Bounds on the spin states of a dimer of σ-bonded four-orbital ions with five electrons

The cluster has eight orbitals and five electrons, with model parameters in eV:
- ion A: orbitals σ, a, b and c at ε = 0, with a, b and c raised by 0.5; U = 2, J = 0.3
- ion B: orbitals σ, a, b and c at ε = −2, with a, b and c raised by 0.5; U = 2, J = 0.3
Each atom has Σ εᵢnᵢ + U Σ nᵢ↑nᵢ↓, plus Kanamori's (U − 5J/2)nᵢnⱼ − 2J Sᵢ·Sⱼ + J(c†ᵢ↑c†ᵢ↓cⱼ↓cⱼ↑ + h.c.) for each pair of its orbitals. The hopping −t Σσ (c†ᵢσ cⱼσ + h.c.) has t = 0.8 for A(σ)–B(σ).

E(S) is this finite model's lowest energy with total spin S, measured from −0.1 eV, the rounded minimum without hopping. Which spin is lowest, and how much of the Hilbert space does a proof need?

Bounds are rounded outwards (lower ones down, upper ones up, after a tiny safety margin that can shift even round values). Differences and percentages come from the printed numbers.

Write n(s) for an atom with n electrons and spin s. The atomic multiplets used below are
- A: 0(0) at 0; 1(1/2) at 0 and 0.5; 2(1) at 1.6; 2(0) at 1.846, 2.2 and 3.754; 3(1/2) at 4.874
- B: 2(1) at −1.9; 2(0) at −1.3; 3(3/2) at −1.7 and −1.2; 3(1/2) at −0.8; 4(2) at 0.1; 4(1) at 1.017 and 1.3; 4(0) at 1.617; 5(3/2) at 4.3

Sort the states of spin S into classes by the multiplet on each atom. If a state's parts have lengths xₖ, then ⟨H⟩ ≥ Σ fₖxₖ² − 2Σ τₖₗxₖxₗ, where fₖ is class k's atomic energy and τₖₗ, for l < k, is the norm of the hopping between two classes. So this comparison matrix's lowest eigenvalue bounds E(S) from below. H also conserves the parity of the electron count in each of {A(σ), B(σ)}, A(a), A(b), A(c), B(a), B(b) and B(c), so each parity sector can have its own matrix, and E(S) is at least the least of their bounds. Numerically a lowest state lies in (even, even, even, odd, odd, even, odd) for S = 1/2, (even, even, even, even, odd, odd, odd) for S = 3/2 and (odd, even, even, odd, odd, odd, odd) for S = 5/2. There the matrix has 13 classes for S = 1/2, six classes for S = 3/2 and two classes for S = 5/2, of which the table lists the main ones.

class | A B | f | τ to earlier rows, S = 1/2 | τ to earlier rows, S = 3/2 | τ to earlier rows, S = 5/2 | x² at the bound, S = 1/2 | true weight
1 | 2(1) 3(3/2) | 0 | – | no such state | no such state | 0.654 | 0.740
2 | 1(1/2) 4(2) | 0.2 | no such state | – | no such state | – | –
3 | 2(1) 3(3/2) | 0.5 | no such state | no such state | – | – | –
4 | 1(1/2) 4(2) | 0.7 | no such state | no such state | 0.800 to 3 | – | –
5 | 2(0) 3(3/2) | 0.746 | no such state | 0.858 to 2 | no such state | – | –
6 | 2(1) 3(1/2) | 0.9 | – | no such state | no such state | 0.062 | 0.017
7 | 1(1/2) 4(1) | 1.4 | no such state | 0.664 to 5 | no such state | – | –
8 | 2(0) 3(1/2) | 1.5 | – | no such state | no such state | 0.046 | 0.027
9 | 1(1/2) 4(1) | 1.617 | 0.890 to 1, 0.315 to 6, 0.545 to 8 | no such state | no such state | 0.152 | 0.152
10 | 1(1/2) 4(0) | 2.217 | 0.944 to 6, 0.545 to 8 | no such state | no such state | 0.014 | <10⁻⁵
11 | 2(0) 3(3/2) | 2.654 | no such state | 0.254 to 2, 0.197 to 7 | no such state | – | –
12 | 3(1/2) 2(1) | 3.074 | 0.885 to 1, 0.313 to 6, 0.542 to 8 | no such state | no such state | 0.057 | 0.056
13 | 3(1/2) 2(0) | 3.674 | 0.939 to 6, 0.542 to 8 | no such state | no such state | 0.006 | <10⁻⁵
14 | 0(0) 5(3/2) | 4.4 | no such state | 0.894 to 2, 0.693 to 7 | no such state | – | –
the rest | … | … | … | … | … | 0.009 | 0.008

With their entries unrounded, the whole matrices' lowest eigenvalues are at least −0.730, −0.672 and −0.207. Next, keep all states below a cut in f. Alone they give an upper bound. Keeping their coupling to the rest, whose own block is replaced by floors from its comparison matrix, gives a lower bound. For S = 1/2 the cuts keep 57, 481 and 841 of 1008 states. The last row is a verified diagonalization, and the others took 7.3 s in all.

method | E(1/2) | E(3/2) | E(5/2)
classes by charge alone | ≥ −1.080 | ≥ −1.360 | ≥ −0.845
classes by multiplet | ≥ −0.730 | ≥ −0.672 | ≥ −0.207
classes by multiplet and parity | ≥ −0.730 | ≥ −0.672 | ≥ −0.207
cut at 1 eV | [−0.730, 0.001] | [−0.672, −0.426] | [−0.207, −0.206]
cut at 3 eV | [−0.684, −0.453] | [−0.672, −0.531] | [−0.207, −0.206]
cut at 6 eV | [−0.684, −0.683] | [−0.672, −0.671] | [−0.207, −0.206]
all states | [−0.6838, −0.6837] | [−0.6717, −0.6716] | [−0.2063, −0.2062]

For S = 1/2 the multiplet bound in the sector shown misses the last row's upper end by 0.0463 eV, or 6.8% of |E(1/2)|, which measures the gain from hopping. Making the true state's couplings between classes all negative changes nothing, so the slack comes from its parts not attaining the norms and floors. The ground state is a doublet, and the quartet is 12.0 to 12.2 meV higher. Given its upper bound, the rows down to classes by multiplet already exclude the other spins shown. Successive intervals from S = 1/2 are in the ratio 1 : 38.46, where a Heisenberg coupling gives 1 : 5/3 and pure double exchange gives equal ones.

With every hopping scaled, the bound by multiplet and parity and a numerical eigenvector give these brackets.

factor | E(1/2) | E(3/2) | E(5/2) | width/|E(1/2)|
0.25 | [−0.04861, −0.04856] | [−0.03180, −0.03179] | [−0.00001, 0.00001] | 0.10%
0.5 | [−0.1917, −0.1898] | [−0.13931, −0.13930] | [−0.00001, 0.00001] | 1.0%
1.5 | [−1.502, −1.331] | [−1.33241, −1.33240] | [−0.60416, −0.60415] | 13%
2 | [−2.379, −2.045] | [−2.03741, −2.03740] | [−1.00313, −1.00312] | 16%